Solvable potentials from below for a well between two plateaus

(a) A particle on the line has H = −d²/dx² + V with V = 36 tanh⁴x − tanh²x − 2 tanh x (ħ²/2m = 1). E₀ < E₁ < … are its levels. Bound the first levels from below, each by its own solvable potential, and enclose the spacing E₁ − E₀.
(b) As in (a), with V = 36 tanh⁴x − 9 tanh²x − 2 tanh x.

Bounds are rounded outwards (lower ones down, upper ones up). Percentages and bounds on E₁ − E₀ come from the rounded numbers as printed.

(a) Put t = tanh x ∈ (−1, 1), so that t′ = 1 − t² and V = 36t⁴ − t² − 2t, which tends to 37 on the left and 33 on the right.

By the min–max principle, V ≥ V₀ + C everywhere puts each level at least C above the matching level of V₀. The best V₀ can differ for each n.

Level n = 0. The Rosen–Morse potential V₀ = 12t² − 2t has levels eₙ = 12 − (3 − n)² − 1/(3 − n)² while 3 − n > 1, and a continuum from 10. Since
  V − V₀ + 6/5 = 36t⁴ − 13t² + 6/5 = 36(t² − 13/72)² + 19/720 ≥ 0
min–max gives E₀ ≥ 26/9 − 6/5 = 76/45.

Level n = 1. The Rosen–Morse potential V₀ = 20t² − 2t has levels eₙ = 20 − (4 − n)² − 1/(4 − n)² while 4 − n > 1, and a continuum from 18. Since
  V − V₀ + 49/16 = 36t⁴ − 21t² + 49/16 = 36(t² − 7/24)² ≥ 0
min–max gives E₁ ≥ 98/9 − 49/16 = 1127/144.

Level n = 2. The Rosen–Morse potential V₀ = 30t² − 2t has levels eₙ = 30 − (5 − n)² − 1/(5 − n)² while 5 − n > 1, and a continuum from 28. Since
  V − V₀ + 27/4 = 36t⁴ − 31t² + 27/4 = 36(t² − 31/72)² + 11/144 ≥ 0
min–max gives E₂ ≥ 188/9 − 27/4 = 509/36.

Upper bounds. The eigenvalues of H on any two-dimensional subspace, its Ritz values, lie above E₀ and E₁ in turn. Take φ = e^(x/4) (sech x)^(7/2) and the orthogonal χ = (t − 1/14)φ. Matrix elements are taken as (g, Hh) = ∫(g′h′ + Vgh). Averaging over the normalized φ², (n + 7)⟨tⁿ⁺¹⟩ = n⟨tⁿ⁻¹⟩ + (1/2)⟨tⁿ⟩, so ⟨t⟩ = 1/14, ⟨t²⟩ = 29/224, ⟨t³⟩ = 31/1344, ⟨t⁴⟩ = 215/5376, ⟨t⁵⟩ = 1207/118272 and ⟨t⁶⟩ = 16169/946176. Then
  (φ, Hφ) = ⟨36t⁴ + 45t²/4 − 15t/4 + 1/16⟩ = 645/448 + 1305/896 − 15/56 + 1/16 = 2411/896
  (φ, Hχ) = ⟨36t⁵ − 18t⁴/7 + 59t³/4 − 269t²/56 − 355t/112 + 55/224⟩ = 3621/9856 − 645/6272 + 1829/5376 − 7801/12544 − 355/1568 + 55/224 = 13/6468
  (χ, Hχ) = ⟨36t⁶ − 36t⁵/7 + 3809t⁴/196 − 89t³/14 − 3257t²/392 + 381t/392 + 3025/3136⟩ = 48507/78848 − 3621/68992 + 818935/1053696 − 2759/18816 − 94453/87808 + 381/5488 + 3025/3136 = 2224703/1931776
  ‖χ‖² = ⟨t² − t/7 + 1/196⟩ = 29/224 − 1/98 + 1/196 = 195/1568
The Ritz values solve (E − 2411/896)(E − 171131/18480) = 26/800415, so E₀ ≤ 252409/42240 − √((971233/295680)² + 26/800415) < 2.7 and E₁ ≤ 252409/42240 + √((971233/295680)² + 26/800415) < 9.3.

So 1.6 ≤ E₀ ≤ 2.7 and 7.8 ≤ E₁ ≤ 9.3, which gives 5.1 ≤ E₁ − E₀ ≤ 7.7. Numerically (not certified) the levels are 2.63, 9.17 and 16.36, so the lower bounds 1.6, 7.8 and 14.1 miss by 16%, 21% and 35% of the first spacing.

(b) Put t = tanh x ∈ (−1, 1), so that t′ = 1 − t² and V = 36t⁴ − 9t² − 2t, which tends to 29 on the left and 25 on the right.

Level n = 0. The Rosen–Morse potential V₀ = 6t² − 2t has levels eₙ = 6 − (2 − n)² − 1/(2 − n)² while 2 − n > 1, and a continuum from 4. Since
  V − V₀ + 25/16 = 36t⁴ − 15t² + 25/16 = 36(t² − 5/24)² ≥ 0
min–max gives E₀ ≥ 7/4 − 25/16 = 3/16.

Level n = 1. The Rosen–Morse potential V₀ = 20t² − 2t has levels eₙ = 20 − (4 − n)² − 1/(4 − n)² while 4 − n > 1, and a continuum from 18. Since
  V − V₀ + 47/8 = 36t⁴ − 29t² + 47/8 = 36(t² − 29/72)² + 5/144 ≥ 0
min–max gives E₁ ≥ 98/9 − 47/8 = 361/72.

Level n = 2. The Rosen–Morse potential V₀ = 30t² − 5t/3 has levels eₙ = 30 − (5 − n)² − (25/36)/(5 − n)² while 5 − n > √30/6, and a continuum from 85/3. Since
  V − V₀ + 11 = 36t⁴ − 39t² − t/3 + 11 = 36(t² − 11/20)² + (3/5)(t − 5/18)² + 43/675 ≥ 0
min–max gives E₂ ≥ 6779/324 − 11 = 3215/324.

Upper bounds. Take φ = e^(x/4) sech³x and the orthogonal χ = (t − 1/12)φ. Averaging over the normalized φ², (n + 6)⟨tⁿ⁺¹⟩ = n⟨tⁿ⁻¹⟩ + (1/2)⟨tⁿ⟩, so ⟨t⟩ = 1/12, ⟨t²⟩ = 25/168, ⟨t³⟩ = 27/896, ⟨t⁴⟩ = 827/16128, ⟨t⁵⟩ = 943/64512 and ⟨t⁶⟩ = 1031/43008. Then
  (φ, Hφ) = ⟨36t⁴ − 7t/2 + 1/16⟩ = 827/448 − 7/24 + 1/16 = 2173/1344
  (φ, Hχ) = ⟨36t⁵ − 3t⁴ + 3t³ − 15t²/4 − 127t/48 + 47/192⟩ = 943/1792 − 827/5376 + 81/896 − 125/224 − 127/576 + 47/192 = −143/2016
  (χ, Hχ) = ⟨36t⁶ − 6t⁵ + 29t⁴/4 − 9t³/2 − 117t²/16 + 139t/144 + 2209/2304⟩ = 3093/3584 − 943/10752 + 23983/64512 − 243/1792 − 975/896 + 139/1728 + 2209/2304 = 26611/27648
  ‖χ‖² = ⟨t² − t/6 + 1/144⟩ = 25/168 − 1/72 + 1/144 = 143/1008
The Ritz values solve (E − 2173/1344)(E − 14329/2112) = 143/4032, so E₀ ≤ 20701/4928 − √((4775/1848)² + 143/4032) < 1.7 and E₁ ≤ 20701/4928 + √((4775/1848)² + 143/4032) < 6.8.

So 0.1 ≤ E₀ ≤ 1.7 and 5.0 ≤ E₁ ≤ 6.8, which gives 3.3 ≤ E₁ − E₀ ≤ 6.7. Numerically (not certified) the levels are 1.52, 6.67 and 12.90, so the lower bounds 0.1, 5.0 and 9.9 miss by 28%, 32% and 58% of the first spacing.